Which operators carry a lower bound: 5 electrons in 4 orbitals of H₃C···H···SH with H1 1.20 Å from C and 1.72 Å from S

The reacting complex H₃C···H···SH, with H1 1.20 Å from C and 1.72 Å from S, in a straight line. Its heavy atoms lie in the xy plane. We keep 5 electrons in 4 localized ROHF/cc-pVDZ orbitals of the doublet, and freeze the other 22. Filled in the mean field: 1 = σ(H1–C), 2 = pz(S). Half filled: 3 = sp(C) − p(S). Empty: 4 = σ*(H1–C).

Let a_p and b_p remove an up and a down electron from orbital p, and E_pq = a_p†a_q + b_p†b_q. Then H = Σ h_pq E_pq + ½ Σ (pq|rs) (E_pq E_rs − δ_qr E_ps) is defined by these rounded integrals, with h_pq = h_qp and (pq|rs) = (qp|rs) = (rs|pq). Any others are set to zero. That can drop small repulsion integrals, apart from their mean field, which we add to h. With that and the rounding, this H is only a model of the active space. Energies are in millihartree.
h11 = −2074, h22 = −1738, h33 = −1747, h44 = −1218, h13 = 89, h14 = −164, h34 = −35
(11|11) = 605, (11|22) = 258, (11|33) = 332, (11|44) = 586, (22|22) = 466, (22|33) = 390, (22|44) = 258, (33|33) = 422, (33|44) = 331, (44|44) = 608
(12|12) = 4, (13|13) = 66, (14|14) = 140, (23|23) = 23, (24|24) = 4, (34|34) = 47
(11|13) = 80, (11|14) = 65, (11|34) = −53, (22|13) = −65, (22|14) = 27, (22|34) = 59, (33|13) = −47, (33|14) = 21, (33|34) = 42, (44|13) = 75, (44|14) = 58, (44|34) = −59
(12|23) = −8, (12|24) = −2, (13|14) = −30, (13|34) = −46, (14|34) = 34, (23|24) = 7

E₀ is the lowest energy of this finite-basis H for N↑ = 3 up and N↓ = 2 down electrons. Write u_p = a_p†a_p and d_p = b_p†b_p for the occupations. ⟨H⟩ is linear in the moments, the expectation values of normal-ordered products, which make up the reduced density matrices (RDMs). As H is real, we can take the state to be real, so that a product and its adjoint have the same moment. Minimizing ⟨H⟩ over all values of the moments that meet a chosen set of necessary conditions is a semidefinite program, and gives a lower bound (the variational 2-RDM method, or bootstrap).

The N-representability conditions that we impose are:
- Sum rules: ⟨(N↑ − 3)X⟩ = ⟨(N↓ − 2)X⟩ = 0, where X is 1, a_p†a_q or b_p†b_q.
- Box bounds: a product of occupations has a moment between 0 and 1, and any other moment is within ±0.5.
- ⟨A†A⟩ ≥ 0 for each single operator A that is a product of one or two creators or annihilators.
- The square O†O has ⟨O†O⟩ ≥ 0 for every real combination O of the operators in a chosen basis, so that their moment matrix ⟨A†B⟩ is positive semidefinite. It has a block for each way of changing N↑ and N↓: a†a (with b†b and 1), a†b, b†a, aa, ba, bb, a†a†, a†b†, b†b†, a, b, a† and b†. Complete blocks give the P (pair), Q (hole pair) and G (particle–hole) conditions.

This H is small enough to diagonalize, so we do that first. To make a trial state, we take the main kets of the exact lowest state, and optimize and round their amplitudes. This trial state, which we don't normalize, gives an upper bound. In its kets, pq creates the singlet pair a_p†b_q† + a_q†b_p†, pp creates a_p†b_p†, and a lone p creates a_p†.
ψ = 200|11 22 3⟩ − 17|22 44 3⟩ + 12|13 22 4⟩ + 6|14 22 3⟩ − 5|22 33 4⟩ + 5|22 44 1⟩ − 2|11 22 4⟩ + 2|22 33 1⟩ + |11 33 4⟩
Its energy is U ≈ −5938.501, and its correlation energy, counted from its first ket, is 17.5. The orbitals hold 1.98, 2.00, 1.00 and 0.02 electrons. By the gap we mean U minus the lower bound, and by a gain or loss a rise or fall of the lower bound. We also use E₀ to judge our progress and decide when to stop.

We start with all 137 operators in the basis. The bound is then −5938.521, and the gap is 0.020. Adding the T1 and T2 conditions as well, ⟨O†O + OO†⟩ ≥ 0 for every cubic O, would leave 0.020. The question is which of our operators the bound needs, if we let the gap grow to a limit of about 7.7. Choices are made before rounding, and ties or very near ties are broken arbitrarily. Gains, losses and computed bounds follow from the rounded gaps, so a very small gain or loss shows as zero. Moments, matrix entries, weights and other diagnostics are each rounded from unrounded values, so they can disagree in the last digits, or show as zero when small. Numbers are computed in floating point unless they are called proved. Proved bounds are rounded outwards, and the windows between them come from the printed numbers, as do percentages. By the minimizer we mean the optimal moments, taken near their analytic centre if they aren't unique.

Leaving aside the smallest blocks:
block | operators | gap without it | gap with no other block
a†a | 33 | 0.056 | 0.813
a†b | 16 | 0.023 | 445
b†a | 16 | 0.020 | 1071
aa | 6 | 0.020 | 2388
ba | 16 | 0.020 | 858
bb | 6 | 0.020 | 2379
a†a† | 6 | 0.020 | 2379
a†b† | 16 | 0.055 | 456
b†b† | 6 | 0.020 | 2379

The dual solution is a certificate: it writes ⟨H⟩ as the bound plus nonnegative terms, such as weighted squares. A term's slack is its value in ψ, so the slacks add up to the gap and show where the bound, or ψ, falls short. In a tight certificate, an operator's square can therefore have a large weight only if the operator nearly annihilates ψ. A certificate's split into squares isn't unique, so squares that we quote in different places can come from different splits.

These are some of the certificate's main squares:
weight | operator | slack
830 | a1†b4 − 0.21 a3†b3 − 0.1 a1†b1 − 0.09 a4†b1 + … | 0.001
694 | a3†b4 − 0.1 a3†b3 + 0.1 a4†b4 − 0.06 a1†b1 + … | 0.001
640 | a1†b1† − 0.1 a3†b4† + 0.09 a4†b4† − 0.09 a1†b4† + … | 0.001
486 | a4†b4 − 0.12 a1†b1 − 0.07 a1†b3 + 0.07 a4†b3 + … | 0.0004
384 | a1†b4† − 0.37 a1†b3† + 0.21 a4†b1† − 0.16 a3†b1† + … | 0.0002
215 | a3†b1† − 0.22 a4†b1† − 0.22 a3†b3† + 0.14 a1†b3† + … | 0.0002
200 | a3†a1 − 0.67 b3†b4 + 0.38 u3 − 0.4 + … | 0.001
134 | d1 − 0.99 u3 + 0.65 d4 + 0.54 b1†b3 + … | 0.0005
28 | b1†b4 − 0.33 b1†b3 − 0.26 u1 + 0.28 + … | 0.0001
To see why a1†b4 and a4†b1 go together, note that a1†b4|22 44 3⟩ = −a4†b1|11 22 3⟩. These kets have amplitudes −17 and 200 in ψ, so they cancel in a1†b4 − 0.085 a4†b1. Its square averages to 0 in ψ, against 0.0071 for a1†b4 alone.
Since a3†b4 takes an electron from the nearly empty σ*(H1–C), it nearly annihilates ψ, and its square averages to only 0.0006 there.
Note that a1†b1†|22 44 3⟩ = a4†b4†|11 22 3⟩. These kets have amplitudes −17 and 200 in ψ, so they cancel in a1†b1† + 0.085 a4†b4†. Its square averages to 0.00062 in ψ, against 0.0077 for a1†b1† alone.

We first remove the whole of blocks a†b, b†a, aa, ba, bb, a†a†, b†b†, a, b, a† and b†, which leaves a gap of 0.028. We then try removing each operator in turn, and drop a1†a2, a2†a1, u2, a2†a3, a2†a4, a3†a2, a4†a2, b1†b2, b2†b1, d2, b2†b3, b2†b4, b3†b2, d3 and b4†b2, which add little. That leaves a gap of 0.036. From here we remove one operator at a time. Removing an operator is like adding an infinite ε to its diagonal entry in the moment matrix. As ε grows, the bound falls at the rate Z, the operator's diagonal entry in the certificate's Gram matrix. But Z shrinks as other operators take over, at first over the range r = −Z/(dZ/dε). So Zr is a rough guide to the loss. It is usually too low, and far too low if the others can't take over fully. One extra solve gives Z and r for every operator, from the interior-point solver's Hessian on the central path at a barrier weight of gap/200. The first time, we try every removal by solving again. After that we try the four with the least Zr, five at random, and those that lost least when last tried. We take the one that loses least, and the tables show it with a random sample of the others that we tried.

Next we remove u3, which leaves a gap of 0.047.

With 33 operators left, the gap is 0.047. We try 14 removals, and show 9.
operator | Z | r | Zr | loss
u1 | 100 | 0.00081 | 0.081 | 0.331
a1†a3 | 25 | 0.0025 | 0.063 | 0.132
a3†a1 | 14 | 0.0017 | 0.024 | 3.71
u4 | 154 | 0.0010 | 0.15 | 1.149
d1 | 166 | 0.0011 | 0.18 | 0.773
a2†b1† | 162 | 0.000025 | 0.004 | 14.05
a2†b3† | 109 | 0.000039 | 0.004 | 38.1
a3†b4† | 6.4 | 0.0010 | 0.006 | 7.00
a4†b2† | 10 | 0.0020 | 0.020 | 14.12
We remove a1†a3, which moves an electron from sp(C) − p(S) to σ(H1–C). That makes d1 matter more: its loss rises from 0.773 to 1.208.

With 32 operators left, the gap is 0.179. We try 13 removals, and show 5.
operator | Z | r | Zr | loss
a4†a3 | 0.75 | 0.54 | 0.41 | 1.081
b4†b1 | 3.9 | 0.13 | 0.51 | 0.993
a1†b2† | 46 | 0.00094 | 0.043 | 14.64
a2†b3† | 121 | 0.000040 | 0.005 | 38.1
a2†b4† | 16 | 0.00021 | 0.003 | 13.03
We remove b4†b1, which moves an electron from σ(H1–C) to σ*(H1–C). That makes d1 matter more: its loss rises from 1.208 to 3.20.
The new minimizer has ⟨a1†b4†b3a4⟩ = −0.005 (0.001 in ψ; coefficient 68 in ⟨H⟩, counting every term with this moment). For A = a1†a4, B = b3†b4, C = b4†b1 and D = 1,
⟨A†A⟩ = ⟨u4⟩ − ⟨u1u4⟩ = 0.0085
⟨A†B⟩ = ⟨a1†b4†b3a4⟩ = −0.0048, ⟨B†B⟩ = ⟨d4⟩ − ⟨d3d4⟩ = 0.010
⟨A†C⟩ = ⟨a1†b1†b4a4⟩ = −0.089, ⟨B†C⟩ = 0, ⟨C†C⟩ = ⟨d1⟩ − ⟨d1d4⟩ = 0.98
⟨A†D⟩ = ⟨a1†a4⟩ = −0.043, ⟨B†D⟩ = ⟨b3†b4⟩ = −0.001, ⟨C†D⟩ = ⟨b1†b4⟩ = 0.03, ⟨D†D⟩ = 1
So O = A + 0.4B + 0.1C + 0.04D has ⟨O†O⟩ = −0.0034, against 0.0029 in ψ.

With 31 operators left, the gap is 1.172. We try 12 removals, and show 9.
operator | Z | r | Zr | loss
1 | 306 | 0.0038 | 1.2 | 1.704
a3†a4 | 299 | 0.0032 | 1.0 | 51.4
u4 | 173 | 0.0044 | 0.76 | 1.564
d1 | 270 | 0.042 | 11 | 3.20
b3†b1 | 1.0 | 0.39 | 0.39 | 0.703
a1†b1† | 828 | 0.039 | 32 | 16.18
a2†b1† | 168 | 0.00010 | 0.017 | 14.12
a2†b4† | 44 | 0.00040 | 0.018 | 13.02
a3†b4† | 18 | 0.014 | 0.25 | 7.56
We remove b3†b1, which moves an electron from σ(H1–C) to sp(C) − p(S). That makes the constant matter more: its loss rises from 1.704 to 3.50.
The new minimizer has ⟨a3†b3†b4a4⟩ = −0.006 (0.000 in ψ; coefficient 94 in ⟨H⟩) and ⟨a3†b4†b3a4⟩ = −0.003 (0.002 in ψ; coefficient 94 in ⟨H⟩). For A = a3†a4, B = b3†b4, C = b4†b3 and D = b3†b1,
⟨A†A⟩ = ⟨u4⟩ − ⟨u3u4⟩ = 0.0057
⟨A†B⟩ = ⟨a3†b4†b3a4⟩ = −0.0031, ⟨B†B⟩ = ⟨d4⟩ − ⟨d3d4⟩ = 0.010
⟨A†C⟩ = ⟨a3†b3†b4a4⟩ = −0.0055, ⟨B†C⟩ = 0, ⟨C†C⟩ = ⟨d3⟩ − ⟨d3d4⟩ = 0.012
⟨A†D⟩ = ⟨a3†b1†b3a4⟩ = 0.071, ⟨B†D⟩ = ⟨b1†b4⟩ − ⟨d3b1†b4⟩ = 0.033, ⟨C†D⟩ = 0, ⟨D†D⟩ = ⟨d1⟩ − ⟨d1d3⟩ = 0.98
So O = A + 0.4B + 0.4C − 0.1D has ⟨O†O⟩ = −0.0047, against 0.0034 in ψ.

With 30 operators left, the gap is 1.875. We try 12 removals, and show 6.
operator | Z | r | Zr | loss
1 | 333 | 0.0065 | 2.2 | 3.50
a1†a4 | 104 | 0.0090 | 0.94 | 3.98
a4†a3 | 0.86 | 0.92 | 0.79 | 1.48
a1†b4† | 159 | 0.0065 | 1.0 | 33.4
a2†b1† | 200 | 0.00018 | 0.036 | 14.16
a4†b1† | 25 | 0.010 | 0.25 | 2.77
We remove a4†a3, which moves an electron from sp(C) − p(S) to σ*(H1–C).
The new minimizer has ⟨a3†b1†b4a4⟩ = −0.057 (−0.025 in ψ; coefficient 68 in ⟨H⟩) and ⟨d1b3†b4⟩ = −0.005 (0.000 in ψ; coefficient −46 in ⟨H⟩). For A = b1†b4, B = b1†b3, C = a4†a1 and D = a4†a3,
⟨A†A⟩ = ⟨d4⟩ − ⟨d1d4⟩ = 0.0092
⟨A†B⟩ = ⟨b3†b4⟩ − ⟨d1b3†b4⟩ = −0.0026, ⟨B†B⟩ = ⟨d3⟩ − ⟨d1d3⟩ = 0.011
⟨A†C⟩ = ⟨a1†b1†b4a4⟩ = −0.088, ⟨B†C⟩ = ⟨a1†b1†b3a4⟩ = 0.024, ⟨C†C⟩ = ⟨u1⟩ − ⟨u1u4⟩ = 0.98
⟨A†D⟩ = ⟨a3†b1†b4a4⟩ = −0.057, ⟨B†D⟩ = ⟨a3†b1†b3a4⟩ = 0.076, ⟨C†D⟩ = ⟨a1†a3⟩ − ⟨u4a1†a3⟩ = 0.00, ⟨D†D⟩ = ⟨u3⟩ − ⟨u3u4⟩ = 0.98
So O = A − 0.5B + 0.1C + 0.1D has ⟨O†O⟩ = −0.0049, against 0.0032 in ψ.

With 29 operators left, the gap is 3.36. We try 12 removals, and show 7.
operator | Z | r | Zr | loss
u1 | 53 | 0.0079 | 0.42 | 28.1
u4 | 185 | 0.0057 | 1.1 | 2.71
b1†b3 | 63 | 0.053 | 3.3 | 37.1
a2†b2† | 351 | 0.0017 | 0.60 | 64.9
a2†b3† | 134 | 0.00051 | 0.068 | 38.3
a2†b4† | 56 | 0.0010 | 0.056 | 13.07
a4†b2† | 3.2 | 0.17 | 0.54 | 16.48
We remove u4, which counts the up electrons in σ*(H1–C). That makes u1 matter more: its loss rises from 28.1 to 37.3.
The new minimizer has ⟨u4b1†b4⟩ = 0.0082 (0.003 in ψ; coefficient 116 in ⟨H⟩), ⟨u4⟩ = 0.0251 (0.013 in ψ), ⟨d1⟩ = 0.9730, ⟨d4⟩ = 0.0105, ⟨u4d1⟩ = 0.0001 and ⟨d1d4⟩ = 0. For O = u4 + 0.8 d1 − 0.8 b1†b4 − 0.8,
⟨O†O⟩ = ⟨u4⟩ + 0.64⟨d1⟩ + 0.64[⟨d4⟩ − ⟨d1d4⟩] + 0.64 + 1.6⟨u4d1⟩ − 1.6⟨u4b1†b4⟩ − 1.6⟨u4⟩ − 1.28⟨d1⟩ = 1.2945 (diagonal) − 1.2986 (cross terms) = −0.0041, against 0.0032 in ψ.

With 28 operators left, the gap is 6.07. We try 13 removals, and show 8.
operator | Z | r | Zr | loss
1 | 71 | 0.017 | 1.2 | 3.12
a1†a4 | 192 | 0.023 | 4.4 | 102.1
a4†a1 | 4.1 | 0.44 | 1.8 | 3.67
d1 | 42 | 0.017 | 0.71 | 1.06
a1†b2† | 76 | 0.0014 | 0.11 | 15.64
a2†b2† | 403 | 0.0017 | 0.69 | 64.9
a2†b4† | 88 | 0.0021 | 0.18 | 125.7
a4†b1† | 242 | 0.032 | 7.7 | 4.48
We remove d1, which counts the down electrons in σ(H1–C).
The new minimizer has ⟨a3†a4⟩ = −0.028 (−0.011 in ψ; coefficient −70 in ⟨H⟩) and ⟨d4a3†a4⟩ = 0.008 (−0.001 in ψ; coefficient −118 in ⟨H⟩). For A = d4, B = a3†a4, C = d1 and D = 1,
⟨A†A⟩ = ⟨d4⟩ = 0.0123
⟨A†B⟩ = ⟨d4a3†a4⟩ = 0.0076, ⟨B†B⟩ = ⟨u4⟩ − ⟨u3u4⟩ = 0.0144
⟨A†C⟩ = ⟨d1d4⟩ = 0, ⟨B†C⟩ = ⟨d1a3†a4⟩ = −0.0199, ⟨C†C⟩ = ⟨d1⟩ = 0.9704
⟨A†D⟩ = ⟨d4⟩ = 0.0123, ⟨B†D⟩ = ⟨a3†a4⟩ = −0.0277, ⟨C†D⟩ = ⟨d1⟩ = 0.9704, ⟨D†D⟩ = 1
So O = A − 0.8B + 0.6C − 0.6D has ⟨O†O⟩ = −0.0022, against 0.0056 in ψ.

Every removal that we try now would take the gap past our limit, so we stop. A check of all the removals shows that the cheapest, of a4†a1, would raise it to 11.02. We end with these 27 operators, for which the bound is −5945.63 and the gap is 7.13:
Complete blocks: a†b†
Block a†a: 1, u1, a1†a4, a3†a1, a3†a4, a4†a1, b1†b3, b1†b4, b3†b4, b4†b3, d4

Losses don't add. Two operators that can stand in for each other lose more together than the sum, and two that need each other lose less. We try a random 40 of the 285 pairs that share an orbital or a block. These are the three that lose most relative to the sum, the two that lose least, and two more at random:
A | B | without A | without B | without both
1 | u1 | 29.0 | 37.8 | 42.3
1 | b3†b4 | 29.0 | 14.14 | 45.8
u1 | a1†b4† | 37.8 | 34.8 | 74.8
a1†a4 | a3†a4 | 103.2 | 204.9 | 206.7
a1†a4 | a4†b1† | 103.2 | 49.3 | 317
a3†a1 | a1†b1† | 37.2 | 45.2 | 244.9
a1†b1† | a3†b2† | 45.2 | 42.6 | 249.9

For comparison, a greedy search upwards from an empty basis picks these, with the gap after each: b4a1, b4a3, b1a4 and b3a4 → 2095; b4a4 → 1861; b1a1 → 1620; b1a3 → 1424; b3a1 → 1208; b3a3 → 1069; a1†b1† and a1†b3† → 924; a3†b1† → 735; a3†b3† → 651; b1†b4, d2 and b3†b4 → 480; a1†a4, u2, u3 and a3†a4 → 216.1; a2†b2† → 173.2; d1 → 149.5; a1†b4† → 120.9; b2a2 → 101.3; a4†b4† → 86.5; a2†b3† and a3†b2† → 63.5.

The sum-of-squares certificate for the conditions that we chose, rounded to rational numbers and verified in exact arithmetic, proves E₀ ≥ −5945.64. These are some of its main squares:
weight | operator | slack
902 | a1†b1† + 0.11 a4†b4† + 0.08 a3†b1† − 0.07 a3†b4† + … | 0.6
454 | b1†b4 + 0.17 b1†b3 − 0.15 b3†b4 − 0.15 + … | 0.5
439 | a3†b1† − 0.3 a3†b3† − 0.2 a4†b1† + 0.15 a1†b3† + … | 1.2
298 | a4†b1† + 0.54 a1†b4† + 0.33 a3†b4† − 0.05 a4†b3† + … | 0.7
182 | a3†a4 − 0.56 a1†a4 − 0.42 d4 − 0.37 u1 + … | 0.7
158 | a1†b3† − 0.13 a3†b4† − 0.05 a4†b3† + 0.04 a1†b4† + … | 1.0
Since a1†b1† puts an electron into the nearly full σ(H1–C), it nearly annihilates ψ, and its square averages to only 0.0077 there.

With the trial state, we have proved −5945.64 ≤ E₀ ≤ −5938.50, a window of 7.14, or 41% of ψ's correlation energy. Our earlier diagonalization gave E₀ ≈ −5938.52, so the lower bound is off by 7.12 and the upper by 0.02.